Anticommuting sets for the cluster model in a field on an infinite sawtooth chain

Each site has a spin ½ with Pauli matrices X, Y, Z, and a string is a product of these. H is the sum of h over all shifts of the site numbers by multiples of 2. Enclose the ground-state energy per cell, e₀, for
  (a) h = −2Z₁Z₂X₃Z₄Z₅ − Z₁X₂Z₃ − 3Y₁ − Y₂
  (b) h = −Z₁Z₂X₃Z₄Z₅ − Z₁X₂Z₃ − 2Y₁ − Y₂
  (c) h = −Z₁Z₂X₃Z₄Z₅ − 2Z₁X₂Z₃ − Y₁ − 3Y₂
  (d) h = −4Z₁Z₂X₃Z₄Z₅ − Z₁X₂Z₃ − 3X₁ − 3X₂

Bounds are rounded outwards (lower ones down, upper ones up). Percentages come from the rounded numbers as printed.

(a) Giving each term its own lowest eigenvalue, e₀ ≥ −7. After averaging the state over shifts, a string and its shifts have the same mean. These terms anticommute:
  Z₁Z₂X₃Z₄Z₅ with Y₁, Y₂, Y₃, Y₄, Y₅
  Z₁X₂Z₃ with Y₁, Y₂, Y₃
A sum Σ aP of mutually anticommuting strings squares to Σ a², so it is at least −√(Σ a²). Splitting the terms into such groups,
  −3Y₁ − 2Z₁Z₂X₃Z₄Z₅ ≥ −√(9 + 4) = −√13
  −Y₂ − Z₁X₂Z₃ ≥ −√(1 + 1) = −√2
and e₀ ≥ −√2 − √13 ≥ −5.0198.

Putting a = ⟨P⟩ gives Σ⟨P⟩² ≤ 1 on any such set. These inequalities can be added with weights, even where the sets overlap. The weighted sets
  4 × {Z₁X₂Z₃, Y₁}
  5 × {Z₁Z₂X₃Z₄Z₅, Y₁}
  3 × {Z₁Z₂X₃Z₄Z₅, Y₂}
add up to 8⟨Z₁Z₂X₃Z₄Z₅⟩² + 4⟨Z₁X₂Z₃⟩² + 9⟨Y₁⟩² + 3⟨Y₂⟩² ≤ 12. By Cauchy–Schwarz, with each squared coupling divided by its coefficient in that sum,
  ⟨h⟩² ≤ 12·(4/8 + 1/4 + 9/9 + 1/3) = 25,
so e₀ ≥ −5.

For an upper bound, start from the state with Y₁ = Y₂ = 1, repeated every two sites. With c = cos θ and s = sin θ, U = exp(iθG/2) has U†PU = cP + i·sPG if P anticommutes with G. Apply U, with all its repeats, for
  G = Z₁Z₂Z₃Z₄Z₅, c₁ = 40/41, s₁ = 9/41
Only products of the fixed strings have nonzero means in the starting state, so ⟨Z₁Z₂X₃Z₄Z₅⟩ = c₁²s₁ = 14400/68921, ⟨Z₁X₂Z₃⟩ = 0, ⟨Y₁⟩ = c₁³ = 64000/68921, ⟨Y₂⟩ = c₁² = 1600/1681. This gives ⟨h⟩ = −2·(14400/68921) − 3·(64000/68921) − 1600/1681 ≤ −4.1554.

Hence −5 ≤ e₀ ≤ −4.1554, a gap of 20% of the trial energy's depth below the spectrum's mean (at 0). A ring of 12 sites gives −4.276 (uncertified).

(b) Term by term, e₀ ≥ −5. Grouping the terms,
  −2Y₁ − Z₁X₂Z₃ ≥ −√(4 + 1) = −√5
  −Y₂ − Z₁Z₂X₃Z₄Z₅ ≥ −√(1 + 1) = −√2
and e₀ ≥ −√2 − √5 ≥ −3.6503.

The weighted sets
  3 × {Z₁X₂Z₃, Y₁}
  1 × {Z₁Z₂X₃Z₄Z₅, Y₁}
  2 × {Z₁Z₂X₃Z₄Z₅, Y₂}
add up to 3⟨Z₁Z₂X₃Z₄Z₅⟩² + 3⟨Z₁X₂Z₃⟩² + 4⟨Y₁⟩² + 2⟨Y₂⟩² ≤ 6. By Cauchy–Schwarz,
  ⟨h⟩² ≤ 6·(1/3 + 1/3 + 4/4 + 1/2) = 13,
so e₀ ≥ −√13 ≥ −3.6056.

For an upper bound, start from the state with Y₁ = Y₂ = 1, repeated every two sites. Apply U, with all its repeats, for
  G = Z₁Z₂Z₃, c₁ = 40/41, s₁ = 9/41
Then ⟨Z₁Z₂X₃Z₄Z₅⟩ = 0, ⟨Z₁X₂Z₃⟩ = s₁ = 9/41, ⟨Y₁⟩ = c₁² = 1600/1681, ⟨Y₂⟩ = c₁ = 40/41. This gives ⟨h⟩ = −9/41 − 2·(1600/1681) − 40/41 = −5209/1681 ≤ −3.0987.

Hence −3.6056 ≤ e₀ ≤ −3.0987, a gap of 16% of the trial energy's depth below the spectrum's mean (at 0). A ring of 12 sites gives −3.174.

(c) Term by term, e₀ ≥ −7. Grouping the terms,
  −Y₁ − Z₁Z₂X₃Z₄Z₅ ≥ −√(1 + 1) = −√2
  −3Y₂ − 2Z₁X₂Z₃ ≥ −√(9 + 4) = −√13
and e₀ ≥ −√2 − √13 ≥ −5.0198.

The weighted sets
  3 × {Z₁X₂Z₃, Y₁}
  5 × {Z₁X₂Z₃, Y₂}
  4 × {Z₁Z₂X₃Z₄Z₅, Y₂}
add up to 4⟨Z₁Z₂X₃Z₄Z₅⟩² + 8⟨Z₁X₂Z₃⟩² + 3⟨Y₁⟩² + 9⟨Y₂⟩² ≤ 12. By Cauchy–Schwarz,
  ⟨h⟩² ≤ 12·(1/4 + 4/8 + 1/3 + 9/9) = 25,
so e₀ ≥ −5.

For an upper bound, start from the state with Y₁ = Y₂ = 1, repeated every two sites. Apply U, with all its repeats, for
  G = Z₁Z₂Z₃, c₁ = 12/13, s₁ = 5/13
Then ⟨Z₁Z₂X₃Z₄Z₅⟩ = 0, ⟨Z₁X₂Z₃⟩ = s₁ = 5/13, ⟨Y₁⟩ = c₁² = 144/169, ⟨Y₂⟩ = c₁ = 12/13. This gives ⟨h⟩ = −2·(5/13) − 144/169 − 3·(12/13) = −742/169 ≤ −4.3905.

Hence −5 ≤ e₀ ≤ −4.3905, a gap of 14% of the trial energy's depth below the spectrum's mean (at 0). A ring of 12 sites gives −4.490.

(d) Term by term, e₀ ≥ −11. These terms anticommute:
  Z₁Z₂X₃Z₄Z₅ with X₁, X₂, X₄, X₅
  Z₁X₂Z₃ with X₁, X₃
Grouping the terms,
  −3X₁ − Z₁X₂Z₃ ≥ −√(9 + 1) = −√10
  −3X₂ − 4Z₁Z₂X₃Z₄Z₅ ≥ −√(9 + 16) = −5
and e₀ ≥ −5 − √10 ≥ −8.1623.

The weighted sets
  2 × {Z₁X₂Z₃, X₁}
  3 × {Z₁Z₂X₃Z₄Z₅, X₁}
  5 × {Z₁Z₂X₃Z₄Z₅, X₂}
add up to 8⟨Z₁Z₂X₃Z₄Z₅⟩² + 2⟨Z₁X₂Z₃⟩² + 5⟨X₁⟩² + 5⟨X₂⟩² ≤ 10. By Cauchy–Schwarz,
  ⟨h⟩² ≤ 10·(16/8 + 1/2 + 9/5 + 9/5) = 61,
so e₀ ≥ −√61 ≥ −7.8103.

For an upper bound, start from the state with X₁ = X₂ = X₃ = X₄ = 1, repeated every four sites. Apply U, with all its repeats, in turn for
  G = Z₃Y₄X₅Z₆Z₇, c₁ = 24/25, s₁ = 7/25
  G = Z₁Y₂X₃Z₄Z₅, c₂ = 24/25, s₂ = 7/25
Then ⟨Z₁Z₂X₃Z₄Z₅⟩ = c₁s₂ = 168/625, ⟨Z₁X₂Z₃⟩ = ⟨Z₃X₄Z₅⟩ = 0, ⟨X₁⟩ = c₂² = 576/625, ⟨X₂⟩ = ⟨X₄⟩ = c₁c₂ = 576/625, ⟨Z₃Z₄X₅Z₆Z₇⟩ = s₁c₂ = 168/625, ⟨X₃⟩ = c₁² = 576/625. The terms of h and of its shift by 2 give e₀ ≤ [−4·(168/625) − 3·(576/625) − 3·(576/625) − 4·(168/625) − 3·(576/625) − 3·(576/625)]/2 = −6.6048.

Hence −7.8103 ≤ e₀ ≤ −6.6048, a gap of 18% of the trial energy's depth below the spectrum's mean (at 0). A ring of 12 sites gives −6.793.